⁶¹Ni in the p3/2–f5/2–p1/2–g9/2 shell model with a Gaussian force, spin 5/2

⁶¹Ni is modelled as five neutrons outside an inert ⁵⁶Ni core, in the finite basis of the orbits 1p3/2, 0f5/2, 1p1/2 and 0g9/2 at ε = 0, 0.8, 1.1 and 3.5 MeV. They interact only through the force v exp(−r₁₂²/(0.6 b)²), for oscillator orbitals of length b, with v = −60 MeV in spin singlets and 0 MeV in triplets. Bound E, the lowest of the 260 levels with spin I = 5/2 and either parity.

Bounds are rounded outwards (lower ones down, upper ones up). Gaps come from the printed numbers, and each set of other percentages is rounded to sum to 100%, counting any unlisted rest.

Some diagonal elements of the interaction V, in MeV:
p3/2–p3/2, J = 0, 2: −1.30, −0.34
p3/2–f5/2, J = 1…4: 0, −0.12, −0.02, −0.45
p3/2–p1/2, J = 1, 2: 0, −0.69
f5/2–f5/2, J = 0, 2, 4: −1.32, −0.36, −0.16
f5/2–p1/2, J = 2, 3: −0.42, −0.02
p1/2–p1/2, J = 0: −0.65
Between J = 0 pairs in p3/2, f5/2, p1/2, g9/2, V ≈ [−1.30, −0.56, −0.92, −0.72; −0.56, −1.32, −0.40, −1.32; −0.92, −0.40, −0.65, −0.51; −0.72, −1.32, −0.51, −1.54].

Average over all determinants of (p3/2)⁴ (f5/2)¹. Pair counts times means of the unrounded V are 6·(−0.503) for p3/2–p3/2 and 4·(−0.200) for p3/2–f5/2. With Σε = 0.8, this centroid, taken without regard to spin, is −3.02.

H is the sum over 10 pairs of V + (ε₁ + ε₂)/4, whose lowest eigenvalues are at least −2.864 (J = 0⁺), −1.089 (J = 2⁺), −0.778 (J = 0⁺) and −0.340 (J = 4⁺). So E ≥ 10·(−2.864) ≥ −28.64. By Sasaki's bound one pair state holds at most (5 − 1)/2 = 2 pairs, so filling the multiplets gives E ≥ 2·(−2.864) + 8·(−1.089) ≥ −14.44.

Minimizing ⟨H⟩ over two-body density matrices that obey necessary conditions gives a lower bound. Coupled to good angular momentum, the matrix has 65 entries, with ⟨I²⟩ = 35/4 (which fixes the spin only on average). D, Q and G require ⟨O†O⟩ ≥ 0 for O = aa, a†a† and a†a, and T1 and T2 require ⟨O†O + OO†⟩ ≥ 0 for a†a†a† and a†a†a, in blocks labelled by the rank and parity of O. Where a row's optimum clearly violates a block not yet imposed, one is named.
conditions | blocks, largest size | E ≥ | gap | violated eigenvalue | time
D | 13, 6 | −20.17 | 460% | G(1⁺): −1.5 | 30 ms
DQ | 26, 6 | −20.17 | 460% | G(1⁺): −1.5 | 50 ms
DG | 29, 9 | −5.06 | 32% | Q(0⁺): −0.19 | 80 ms
DQG | 42, 9 | −5.00 | 30% | T2(3/2⁻): −0.054 | 0.1 s
+T1 | 63, 16 | −5.00 | 30% | T2(3/2⁻): −0.045 | 0.2 s
+T2 | 88, 50 | −4.82 | 25% | – | 1 s
From above, diagonalization in the better parity sector (999 states, 50 ms) gives −3.94. So −4.82 ≤ E ≤ −3.94 MeV, with the lower bound from the +T2 row, whose own certificate isn't printed. Gaps to that upper bound are shares of 3.53 MeV, the depth of V's lowest eigenvalue.

In the trial state, the DQG certificate's squares make up its gap of 1.06 MeV (G 92%, D 6%, Q 2%). Of its 16 G blocks, these matter most. Listed, from unrounded values, are the lowest eigenvalue at the DQ optimum, the MeV lost if the block is dropped, its squares' value in the trial state, and the main transitions in its leading square.
block | eigenvalue | loss | value | transitions
(1⁺) | −1.49 | 3.5 | 0.22 | 23% p3/2→p3/2, 20% g9/2→g9/2, 16% f5/2→f5/2
(3⁺) | −1.49 | 0.29 | 0.33 | 85% g9/2→g9/2, 7% f5/2→p3/2, 5% f5/2→f5/2
(2⁻) | −0.32 | 0.14 | 0.14 | 93% g9/2→f5/2, 7% f5/2→g9/2
(3⁻) | −0.21 | 0.077 | 0.06 | 54% g9/2→f5/2, 40% g9/2→p3/2, 5% f5/2→g9/2
(2⁺) | −1.38 | 0.042 | 0.17 | 72% p1/2→p3/2, 16% p3/2→p1/2, 9% f5/2→p3/2
(4⁻) | −0.21 | 0.034 | 0.04 | 41% g9/2→f5/2, 34% g9/2→p1/2, 18% g9/2→p3/2

The orbits' occupations (uncertified), and the number of pairs in the fullest J = 0 state:
optimum | p3/2 | f5/2 | p1/2 | g9/2 | pairs
DQ | 1.99 | 1.32 | 0.85 | 0.85 | 7.67
DQG | 3.06 | 1.09 | 0.63 | 0.23 | 1.56
+T1 | 3.06 | 1.09 | 0.63 | 0.23 | 1.56
+T2 | 3.08 | 1.04 | 0.65 | 0.24 | 1.53
diagonalization | 3.23 | 1.29 | 0.40 | 0.08 | 1.24

The lowest level of each of these spins, with the same H, has these two lower bounds and upper bound:
I | DQG | +T2 | E ≤
1/2 | −5.23 | −5.16 | −4.10
3/2 | −5.15 | −5.04 | −3.64
5/2 | −5.00 | −4.82 | −3.94
7/2 | −4.77 | −4.50 | −2.52
9/2 | −4.46 | −4.07 | −2.31
11/2 | −4.04 | −3.54 | −1.92
13/2 | −3.51 | −2.91 | −0.53
These figures can't order I = 3/2, 5/2 or 7/2 against I = 1/2. Above the I = 1/2 level, I = 9/2 lies at 0.03 to 2.85, I = 11/2 lies at 0.56 to 3.24 and I = 13/2 lies at 1.19 to 4.63 MeV.